A moment bootstrap for the extended Hubbard model on a two-dimensional net with 8-rings and two sites per cell at n = 2/3

Spin-½ electrons move on an infinite two-dimensional lattice with sites A and B in each cell. Each cell's bonds, with the far end's cell offset in brackets, are of two types:
  α: A–B
  β: A–A(0,1), B–B(1,1)
Each site has three bonds.

  H = Σ_bonds [−t T_ij + V n_i n_j] + Σ_sites U d_i,

with T_ij = Σ_σ (c†_iσ c_jσ + h.c.), n_i = n_i↑ + n_i↓ and d_i = n_i↑ n_i↓. Here t = 1, V = 0.5 and U = 1. There are n = 2/3 electrons per site, or 4/3 per cell, and e is the ground-state energy per site. Which families of operators raise the lower bound on e most?

Bounds on e are rounded outwards (lower ones down, upper ones up). Gaps and percentages come from the rounded bounds.

For any operators O_a, the matrix ⟨O_a† O_b⟩ is positive semidefinite. The expectation values (moments) of a ground state averaged over the symmetries of H obey this. So the least energy of all symmetric moments that do, and that have the given density, is a lower bound, which a sum of squares certifies. Sites are named by position, so B10 is site B of cell (1,0). The equation of motion
  [c↑(A01), H] = −[c↑(A00) + c↑(B01) + c↑(A02)] + n↓(A01) c↑(A01) + 0.5 [n(A00) + n(B01) + n(A02)] c↑(A01)
suggests which O to try.

Positive density matrices on single bonds, kept throughout, give e ≥ −1.7926. At that optimum the amplitudes g = ⟨c†_i↑ c_j↑⟩ around a site have Σg² = 3 × 0.333² ≈ 0.333, above Pauli's limit ⟨n↑⟩(1 − ⟨n↑⟩) = 0.333 × 0.667 ≈ 0.222. Operators are taken from windows: those of radius 0 to 3, counted in bonds, around the sites A00 A01 hold 2, 6, 14 and 30 sites. Taking as O every c_i and c†_i in the largest window gives −1.2179. That optimum has Σg² = 0.231303² + 2 × 0.231300² ≈ 0.161. The site is empty, spin up, spin down or doubly occupied with probabilities 0.493, 0.1735, 0.1735 and 0.160, for which Cauchy–Schwarz allows 0.1735(√0.493 + √0.160)² ≈ 0.211. Adding b_iσ = (2n_i,−σ − 1)c_iσ gives −1.1957. With windows of radius 0, 1, 2 and 3 this bound is −1.7926, −1.2884, −1.2258 and −1.1957.

Upper bounds come from trial states. Uncorrelated sites, filled at random so as to minimize just the on-site terms, have energy 1/3. A Hartree–Fock state with no appreciable local spins and about equal densities on all sites gives e ≤ −0.9805. Separate strips holding 8/9 of the bonds, in matrix-product states of bond dimension 50, give e ≤ −0.8350. A gap is the distance from a lower bound to −0.9805, relative to the energy 1/3 + 0.9805 ≈ 1.3138 gained over the uncorrelated sites.

Each round now tries every remaining family and keeps the best. One-site operators fill the window of radius 3, and the others that of radius 2, which has 13 bonds. Here a pair i, j is a bond; a triple i, j, k is any three connected sites; l is two bonds from i; ñ_i = n_i − 1; S is the spin. Adjoints and all spin components are included. The 4-site ρ is the density matrix of the sites A00 B00 A01 B01. A ground state also has ⟨[H, O]⟩ = 0, which is tried for number-conserving O of low degree whose equation needs no new moments. Trials above a size limit were skipped. Each entry is the rise of the rounded lower bound, in percent of the distance 0.2152 from −1.1957 to the upper bound, and 0 stands for anything under 0.05.
family | new moments at first | round 1 | round 2 | round 3 | round 4
{n_i, n_i², S_i, c†_i c_j} | 339 | 25.4 | 3.6 | 1.1 | kept
{c_i c_i, c_i c_j} | 110 | 3.4 | 0 | 0 | 0
ñ_i c_j | 218 | 57.2 | kept | kept | kept
S_i c_j | 272 | 2.0 | 4.7 | kept | kept
c†_i c_j c_j | 217 | 3.2 | 1.8 | 0.7 | 0.9
S_i S_j | 52 | 0 | 0 | 0 | 0
S_i b_j | 272 | 4.1 | 0.9 | 0.5 | 0.2
ñ_i ñ_j c_k | 830 | 0 | 3.2 | not tried | not tried
S_i c_l | 472 | 0 | 0.8 | 0.6 | not tried
4-site ρ | 483 | 21.2 | 2.0 | 0.4 | 0.4
⟨[H, O]⟩ = 0 | 0 | no equations | 0.1 | 0 | 0.2
Once ñ_i c_j is in, the gain from ñ_i ñ_j c_k grows from 0% to 3.2%. Once ñ_i c_j is in, the gain from S_i c_j grows from 2.0% to 4.7%. Most of what {n_i, n_i², S_i, c†_i c_j} offered in round 1 is also supplied by ñ_i c_j. Most of what 4-site ρ offered in round 1 is also supplied by ñ_i c_j.

In the ladder each row adds to those above it. The last columns are some uncertified means at one optimum. Sums and limits use their unrounded values.
added | moments | largest matrix | seconds for this solve alone | lower bound | gap | d_i | T_ij on α | n_i n_j on α | T_ij on β | n_i n_j on β | Σg² | its Cauchy–Schwarz limit
bonds only | 18 | 4 | <0.1 | −1.7926 | 62% | 0.087 | 1.333 | 0.160 | 1.333 | 0.160 | 0.333 | 0.219
c_i | 53 | 30 | <0.1 | −1.2179 | 18% | 0.160 | 0.925 | 0.013 | 0.925 | 0.013 | 0.161 | 0.211
b_i | 135 | 60 | 0.2 | −1.1957 | 16% | 0.118 | 0.950 | 0.098 | 0.912 | 0.098 | 0.160 | 0.222
ñ_i c_j | 353 | 86 | 0.5 | −1.0726 | 7.0% | 0.099 | 0.900 | 0.256 | 0.913 | 0.253 | 0.155 | 0.222
S_i c_j | 716 | 112 | 1 | −1.0624 | 6.2% | 0.101 | 0.905 | 0.276 | 0.916 | 0.273 | 0.156 | 0.222
{n_i, n_i², S_i, c†_i c_j} | 1041 | 112 | 3 | −1.0600 | 6.1% | 0.101 | 0.906 | 0.280 | 0.917 | 0.277 | 0.156 | 0.222
c†_i c_j c_j | 1438 | 138 | 5 | −1.0581 | 5.9% | 0.101 | 0.906 | 0.286 | 0.918 | 0.283 | 0.157 | 0.222

From the bound −1.0581 after round 4, leaving out c_i costs 0.1876; ñ_i c_j costs 0.0527; b_i costs 0.0080; S_i c_j costs 0.0054; {n_i, n_i², S_i, c†_i c_j} costs 0.0029; c†_i c_j c_j costs 0.0019.

The gap 0.0776 of the best bound splits among the terms of H by the difference of their uncertified means:
term | coefficient per site | mean in the bound | in the best trial state | part of the gap
d_i | 1 | 0.1005 | 0.1111 | 0.011
T_ij on α bonds | −0.5 | 0.9061 | 0.9761 | −0.035
n_i n_j on α bonds | 0.25 | 0.2856 | 0.3254 | 0.010
T_ij on β bonds | −1 | 0.9182 | 0.8609 | 0.057
n_i n_j on β bonds | 0.5 | 0.2825 | 0.3518 | 0.035

Result: −1.0581 ≤ e ≤ −0.9805, a gap of 5.9%.